Weighted clusters for the transverse-field Ising model on a bond-depleted body-centred cubic lattice, J = (1, −0.4, 0.2), h = 2

Spins 1/2 with Pauli matrices X, Y, Z sit on an infinite body-centred cubic lattice with 3/16 of its bonds removed. Its 3D cell has four sites (A, B1 to B3), and B1(1,−1,0) is B1 shifted by (1,−1,0) cells. Each cell's 13 bonds form three symmetry classes:
class 1, J₁ = 1: A–B1, A–B1(1,−1,0), A–B2(0,−1,0), A–B2(1,−1,1), A–B3, A–B3(0,−1,1) (making separate nets)
class 2, J₂ = −0.4: B1–B2, B1–B2(0,−1,1), B1–B3(−1,0,0), B1–B3(0,0,1), B2–B3, B2–B3(−1,1,0) (making a connected net)
class 3, J₃ = 0.2: A–A(1,0,0) (making chains)
H = Σ J ZᵢZⱼ − h Σ Xᵢ counts each bond once, with h = 2. Bound the ground-state energy per site, e.

Bounds are rounded outwards (lower ones down, upper ones up). Gaps and percentages come from the printed numbers.

Let z₁, z₂, z₃ be the means of ⟨ZZ⟩ over each class and x(A), x(B) those of ⟨X⟩ over each letter's sites. Then e = 1.5 z₁ − 0.6 z₂ + 0.05 z₃ − 0.5 x(A) − 1.5 x(B). A site's X term anticommutes with its half of its bonds, of norm 3.2 at an A site and 1.8 at a B site. Their squares add, so e ≥ −(1/4)√(2² + 3.2²) − (3/4)√(2² + 1.8²) ≥ −2.9615.

Any state bounds e from above. These repeat a unit along the given cell vectors, perhaps with commuting or disjoint gates on top, so that interval arithmetic can evaluate them on the infinite lattice.
optimized unit | repeated by | e ≤
four unentangled spins | (1,0,0) (0,1,0) (0,0,1) | −2.5503
four spins with 13 commuting gates exp(−iθSᶻSᶻ), one a bond, in local axes | (1,0,0) (0,1,0) (0,0,1) | −2.5564
one 16-site cluster | (2,0,0) (1,−1,2) (0,1,0) | −2.5534
one 16-site cluster joined by four 4-site gates | (2,0,0) (1,−1,1) (1,−1,−1) | −2.5555

For Anderson's cluster bound, spread one cell's total couplings, 6 for z₁, −2.4 for z₂, 0.2 for z₃, −2 for x(A) and −6 for x(B), over the matching terms in a cluster, to make an operator W. Averaged over its symmetry copies, ⟨W⟩ = 4e in the ground state, so e ≥ λ/4 for its lowest eigenvalue λ. The weights can be tuned, and other terms added with weights that cancel over equivalent places, since neither changes that average. These are five of 37 clusters tried with tuned weights, each the best trade-off of bound and simplicity in its size range, except III, picked as a weaker contrast:
I, a square with two of its 17 neighbours: A, B1, B3(−1,0,0), B2(0,−1,0), A(−1,0,0), A(−1,1,−1)
II, a class-2 bond with six of its ten neighbours: B1, B2, B3, B3(−1,0,0), A, A(−1,1,−1), A(0,1,0), A(−1,1,0)
III, a class-3 bond with six of its 14 neighbours: A, A(1,0,0), B3, B1(1,0,0), B1(1,−1,0), B2(1,−1,0), B2(1,−1,1), B3(1,−1,1)
IV, B1 with its six neighbours and four further sites: B1, A, A(−1,1,0), A(−1,0,0), A(0,1,0), B2, B3(−1,0,0), B3(0,0,1), B2(0,−1,1), A(0,0,1), A(−1,1,−1)
V, B1 with its six neighbours and six further sites: B1, A, A(−1,1,0), A(−1,0,0), A(0,1,0), B2, B3(−1,0,0), B3(0,0,1), B2(0,−1,1), A(0,0,1), A(−1,1,−1), B1(1,−1,0), B1(−1,1,0)

The table has certified lower bounds on e, with the number of free weights in brackets. The gap is from a row's best bound to the best trial state's energy, relative to that energy's magnitude, 2.5564.
cluster | sites | bonds by class | equal weights | tuned weights | added pair terms | added three-site terms | gap | seconds
I | 6 | 4+2+1 | −2.6304 | −2.5927 (5) | −2.5869 (12) | −2.5866 (28) | 1.2% | 0.3
II | 8 | 6+3+1 | −2.6231 | −2.5749 (5) | −2.5723 (20) | −2.5722 (84) | 0.62% | 1
III | 8 | 6+6+1 | −2.5855 | none free | none free | none free | 1.1% | 0.1
IV | 11 | 10+4+2 | −2.5939 | −2.5665 (5) | −2.5638 (21) | −2.5633 (91) | 0.27% | 11
V | 13 | 12+4+2 | −2.6663 | −2.5648 (7) | −2.5631 (25) | not run | 0.26% | 14
On V, tuned weights close 92% of the gap from −2.6663 and added pair terms 1.5%.

Number the sites of IV from 1 to 11. Each row's terms share its weight evenly.
for | terms | equal weight | mean in a ground state of that W | tuned weight
z₁ | 1–2, 1–3 | 1.2 | −0.724 | 2.1
z₁ | 4–7, 4–9, 5–6, 5–8 | 2.4 | −0.737 | 1.9
z₁ | 6–11, 7–11, 8–10, 9–10 | 2.4 | −0.745 | 2
z₂ | 1–6, 1–7, 1–8, 1–9 | −2.4 | 0.721 | −2.4
z₃ | 2–4, 3–5 | 0.2 | 0.698 | 0.2
x(A) | 2, 3 | −2/3 | 0.624 | −0.7
x(A) | 4, 5 | −2/3 | 0.420 | −0.6
x(A) | 10, 11 | −2/3 | 0.389 | −0.7
x(B) | 1 | −1.2 | 0.420 | −2.5
x(B) | 6, 7, 8, 9 | −4.8 | 0.604 | −3.5
Equal weights let x(B) be 0.420 on site 1 but 0.604 on the equivalent site 6. Tuning gives these two terms the weights −2.5 and −0.88, and both means become 0.561 in a mixture of the tuned W's lowest states. With these rounded weights, interval Cholesky factorization proves W ≥ −10.2664, so e ≥ −2.5666. The table's −2.5665 comes from a separate certificate, with the weights tuned to seven decimals.

The best lower bound is the table's entry for V with added pair terms, whose certificate isn't printed. So −2.5631 ≤ e ≤ −2.5564, which is 0.0061 to 0.0128 below the unentangled state's −2.5503. Diagonalizing 16 sites with periods (2,−1,1) (1,1,0) (1,0,−1) gives an uncertified −2.5572.
uncertified mean | optimum of cluster V | best trial state | difference × coefficient in e
z₁ | −0.7594 | −0.7710 | −0.0174
z₂ | 0.6894 | 0.7096 | −0.0121
z₃ | 0.7949 | 0.8272 | 0.0016
x(A) | 0.4394 | 0.4084 | 0.0155
x(B) | 0.5536 | 0.5409 | 0.0191
The last column adds up to 0.0067, which is cluster V's gap.

Retuning cluster IV, without added terms, at other values of h gives these bounds, beside some of its uncertified means:
h | e ≥ | x(A) | x(B)
0.5 | −2.0817 | 0.09 | 0.14
1 | −2.1770 | 0.19 | 0.28
1.5 | −2.3372 | 0.30 | 0.42
2.5 | −2.8784 | 0.68 | 0.73
3 | −3.2761 | 0.85 | 0.86
4 | −4.1870 | 0.95 | 0.94
Used as a trial state at another h, the original ground state has energy e + (−0.25 x(A) − 0.75 x(B))(h − 2), which can't be below that row's bound. Since e ≤ −2.5564, h = 2.5 gives 0.25 x(A) + 0.75 x(B) ≤ (−2.8784 + 2.5564)/(−0.5) ≤ 0.644 and h = 1.5 gives 0.25 x(A) + 0.75 x(B) ≥ (−2.3372 + 2.5564)/0.5 ≥ 0.438.